Charge transfer with five strictly correlated electrons on 7 sites of a honeycomb lattice

A finite lattice model has five electrons, at most two per site. Along two unit vectors at 60°, the sites are A (0,0), B (0,1), C (1,1), D (3,1), E (1,2), F (2,2), G (2,3):

  A
   B C   D
      E F
         G

The Coulomb pair energy 60/r is rounded to w = 60, 35, 30, 23, 20, 17, 17, 14 at squared distances r² = 1, 3, 4, 7, 9, 12, 13, 19. A pair on one site has w = 120. For 0 ≤ x ≤ 1 the mean occupations are ρ = A 2 − x, B 1.1, C 0.7, D 0.2 + x, E 0.4, F 0.3, G 0.3. A plan is a mixture of configurations (lists of occupied sites) with these means, and V(x) is the least mean repulsion of any plan.

The pair energies are
    A   B   C   D   E   F   G
A 120  60  35  17  23  17  14
B     120  60  20  35  23  17
C         120  30  60  35  23
D             120  35  60  35
E                 120  60  35
F                     120  60
G                         120

Lower bounds. For a potential u on the sites, let c be the least of repulsion minus summed u over the 266 configurations. Averaging over a plan gives V(x) ≥ c + Σ u_i ρ_i(x), a line of slope u_D − u_A. Each u below is optimal at the stated x, and a configuration that attains c is in brackets.
1. At x = 0, u = (187, 202, 117, 16, 73, 24, 0) has c = 596 − 851 = −255 (AABBE) and Σuρ = 717.7 − 171x, so V ≥ 462.7 − 171x.
2. At x = 1, u = (126, 141, 91, 98, 64, 46, 0) has c = 410 − 555 = −145 (AABDE) and Σuρ = 529.8 − 28x, so V ≥ 384.8 − 28x.
3. Lines 1 and 2 cross at x ≈ 0.54, where u = (123, 138, 88, 18, 64, 46, 0) has c = 462 − 518 = −56 (AABCF) and Σuρ = 502.4 − 105x, so V ≥ 446.4 − 105x.
4. Lines 1 and 3 cross at x ≈ 0.25, where u = (140, 155, 105, 13, 64, 24, 0) has c = 462 − 564 = −102 (AABCF) and Σuρ = 559.4 − 127x, so V ≥ 457.4 − 127x.
5. Lines 1 and 4 cross at x ≈ 0.12, where u = (149, 164, 114, 13, 73, 24, 0) has c = 511 − 649 = −138 (AABCE) and Σuρ = 597.2 − 136x, so V ≥ 459.2 − 136x.

Upper bounds. At both ends, and wherever the highest line changes, a plan attains it:
x = 0: 0.3 AABCF + 0.3 AABCG + 0.2 AABDE + 0.1 AABBE + 0.1 AABCE costs 0.3·462 + 0.3·438 + 0.2·410 + 0.1·596 + 0.1·511 = 462.7.
Lines 1 and 5, x = 3.5/35 = 0.1: 0.3 AABCF + 0.3 AABCG + 0.2 AABDE + 0.1 AABCE + 0.1 ABBDE costs 0.3·462 + 0.3·438 + 0.2·410 + 0.1·511 + 0.1·425 = 445.6.
Lines 5 and 4, x = 1.8/9 = 0.2: 0.3 AABCF + 0.3 AABCG + 0.2 AABDE + 0.1 ABBDE + 0.1 ABCDE costs 0.3·462 + 0.3·438 + 0.2·410 + 0.1·425 + 0.1·375 = 432.
Lines 4 and 3, x = 11/22 = 0.5: 0.3 AABCF + 0.3 ABCDG + 0.2 AABDE + 0.1 ABBDE + 0.1 ABCDE costs 0.3·462 + 0.3·311 + 0.2·410 + 0.1·425 + 0.1·375 = 393.9.
Lines 3 and 2, x = 61.6/77 = 0.8: 0.3 ABCDF + 0.3 ABCDG + 0.2 AABDE + 0.1 ABBDE + 0.1 ABCDE costs 0.3·357 + 0.3·311 + 0.2·410 + 0.1·425 + 0.1·375 = 362.4.
x = 1: 0.3 ABCDF + 0.3 ABCDG + 0.2 ABDDE + 0.1 ABBDE + 0.1 ABCDE costs 0.3·357 + 0.3·311 + 0.2·382 + 0.1·425 + 0.1·375 = 356.8.
Mixing neighbouring plans attains it in between, so V is exact throughout. Its greatest sag below its end-to-end chord is 15.85, and relative to that the largest gap was 124% with 2 lines, 35% with 3 and 4.5% with 4.

At a kink two potentials are optimal, so their difference stops a combination of counts n from fluctuating:
x | slope | in every optimal plan
0.1 | −171 → −136 | 38n(AB) + 3n(CD) = 117
0.2 | −136 → −127 | n(DFG) = 1
0.5 | −127 → −105 | 39n(F) + 22n(D) + 17n(EG) = 39, and also n(DF) = 1
0.8 | −105 → −28 | 80n(D) + 3n(ABC) = 89
For any bias b between −105 and −28, V(x) − bx is least at x = 0.8.